Delsarte–Yudin bounds for 50 pure states on ℂP² with the Gaussian core exp(−5r²)

N = 50 pure states of a system with 3 levels act as classical particles. Unit vectors x and y have the distance r = √(1 − |⟨x,y⟩|²). The energy E sums exp(−5r²) over all 1225 pairs, and E₀ is its minimum.

Bounds are rounded outwards (lower ones down, upper ones up). Gaps come from the printed bounds, and shares of the gap are rounded so that they add up.

With t = |⟨x,y⟩|², a pair has f(t) = exp(5t − 5). The zonal polynomials of ℂP² are P₁ = (3t − 1)/2, P₂ = (10t² − 8t + 1)/3, P₃ = (35t³ − 45t² + 15t − 1)/4, P₄ = (126t⁴ − 224t³ + 126t² − 24t + 1)/5, P₅ = (462t⁵ − 1050t⁴ + 840t³ − 280t² + 35t − 1)/6, … By the addition theorem, each structure factor S_k = 1 + (1/25) Σ_pairs P_k(t) is a sum of squares. For h = Σ c_k P_k,
E = 1250 c₀ − 25 h(1) + Σ_pairs (f − h) + 25 Σ_(k≥1) c_k S_k,
so E₀ ≥ 1250 c₀ − 25 h(1) if h ≤ f and c₁, c₂, … ≥ 0.

Where should h touch f? The uniform moments are ⟨t^j⟩ = 1/3, 1/6, 1/10, 1/15, 1/21, … If S₁ to S_m vanished, a particle's 49 partners would have Σ t^j = 50⟨t^j⟩ − 1 = 47/3, 22/3, 4, 7/3, 29/21, … up to j = m. Rule m, the Gauss or Radau quadrature for these sums, puts w partners at each root t of a polynomial. As f's derivatives are nonnegative, its Hermite interpolant there is an h ≤ f. Each has c_k ≥ 0, and proves E₀ ≥ 25 Σ w f. The last column is the rule's own 1 + Σ w P_(m+1)(t), which no real configuration can make negative. All entries are calculated from the unrounded t and w.
m | polynomial | t (w) | f(t) | lower bound | S_(m+1)
1 | 147t − 47 | 0.320 (49) | 0.03333 | 40.8 | −7.7
2 | t(47t − 22) | 0 (15.53), 0.468 (33.47) | 0.006738, 0.06998 | 61.1 | −5.0
3 | 205t² − 146t + 16 | 0.135 (28.54), 0.577 (20.46) | 0.01325, 0.1206 | 71.14 | −1.4
4 | t(16t² − 13t + 2) | 0 (5.83), 0.206 (26.26), 0.606 (16.91) | 0.006738, 0.01889, 0.1397 | 72.442 | 1.1
At m = 5, 49t³ − 27t² − 3t + 1 has a root outside (0, 1). Rule 4 has S₆ = 3.8, S₇ = −1.4, S₈ = 1.1, S₉ = 1.2, S₁₀ = 1.4.

For an explicit h of degree 4, round the nodes to 0, 0.2, 0.2, 0.6, 0.6 (doubled where h is tangent). Calculated unrounded and shown to 7 decimals, f's divided differences are
order 0: 0.0067379, 0.0183156, 0.0183156, 0.1353353, 0.1353353
order 1: 0.0578885, 0.0915782, 0.2925491, 0.6766764
order 2: 0.1684487, 0.5024273, 0.9603183
order 3: 0.556631, 1.1447274
order 4: 0.9801607
h = 0.0067379 + 0.0578885t + 0.1684487t(t − 0.2) + 0.556631t(t − 0.2)² + 0.9801607t(t − 0.2)²(t − 0.6)
= 0.0067379 + 0.0229401t + 0.2202413t² − 0.4235296t³ + 0.9801607t⁴
= 0.0740826 + 0.2620592 P₁ + 0.2807729 P₂ + 0.1507404 P₃ + 0.0388953 P₄.
Here f − h = t(t − 0.2)²(t − 0.6)² f⁽⁵⁾(ξ)/120 ≥ 0, h(1) = 0.80655 and E₀ ≥ 72.43.

Rule 4 violates S₇ ≥ 0. Linear programs go further, with h ≤ f proved in interval arithmetic.
degree | k > 4 held at S_k ≈ 0 | nearest shells t (w) with w ≥ 0.01, uncertified | lower bound | next S_k ≤ −0.002 (k ≤ 18) | seconds
7 | 7 | 0.031 (8.88), 0.227 (23.71), 0.61 (16.41) | 72.505 | S₈ = −0.29 | 0.05
8 | 7, 8 | 0.069 (7.91), 0.237 (21.9), 0.611 (16.27) | 72.517 | – | 0.05

The best of 1000 numerical descents has, numerically, 28 kinds of site, with t from 0.0005 to 0.717. Its verified energy gives 72.517 ≤ E₀ ≤ 72.746. Random positions average 94.04, so the correlation energy (the amount that the upper bound saves) is 21.29. Relative to the correlation energy, the gap is 150% at degree 1, 55% at 2, 7.5% at 3, 1.4% at 4, 1.1% at 7 and 1.1% at 8.

Of the remaining gap of 0.229, Σ (f − h) supplies 52.5% (all shares are uncertified, and from unrounded values). Here the trial's pairs are assigned to the relaxed optimum's nearest shell in t:
r | partners, relaxed | partners, trial | share of gap
0.624 | 16.3 | 17.28 | 45.6%
0.874 | 21.9 | 18 | 6.3%
0.965 | 7.91 | 11.32 | 0.5%
1.000 | 2.92 | 2.4 | 0.1%
The S_k supply 47.5%. Forbidding P_k at degree 8 adds the last column to the relative gap. A 0 means zero within the solvers' tolerance.
k | c_k | relaxed S_k | trial S_k | share of gap | loss
1 | 0.263 | 0 | 2.0×10⁻⁵ | 0.1% | 279%
2 | 0.282 | 0 | 0.00058 | 1.8% | 128%
3 | 0.152 | 0 | 0.0017 | 2.7% | 50%
4 | 0.0400 | 0 | 0.017 | 7.6% | 5.0%
5 | 0 | 1.4 | 1.9 | 0% | 0
6 | 0 | 2.9 | 1.7 | 0% | 0
7 | 0.00378 | 0 | 0.54 | 22.5% | 0.35%
8 | 0.00188 | 0 | 0.62 | 12.8% | 0.057%

No slack term can exceed the gap, so a ground state has S₁ ≤ 0.229/(25c₁) ≤ 0.035.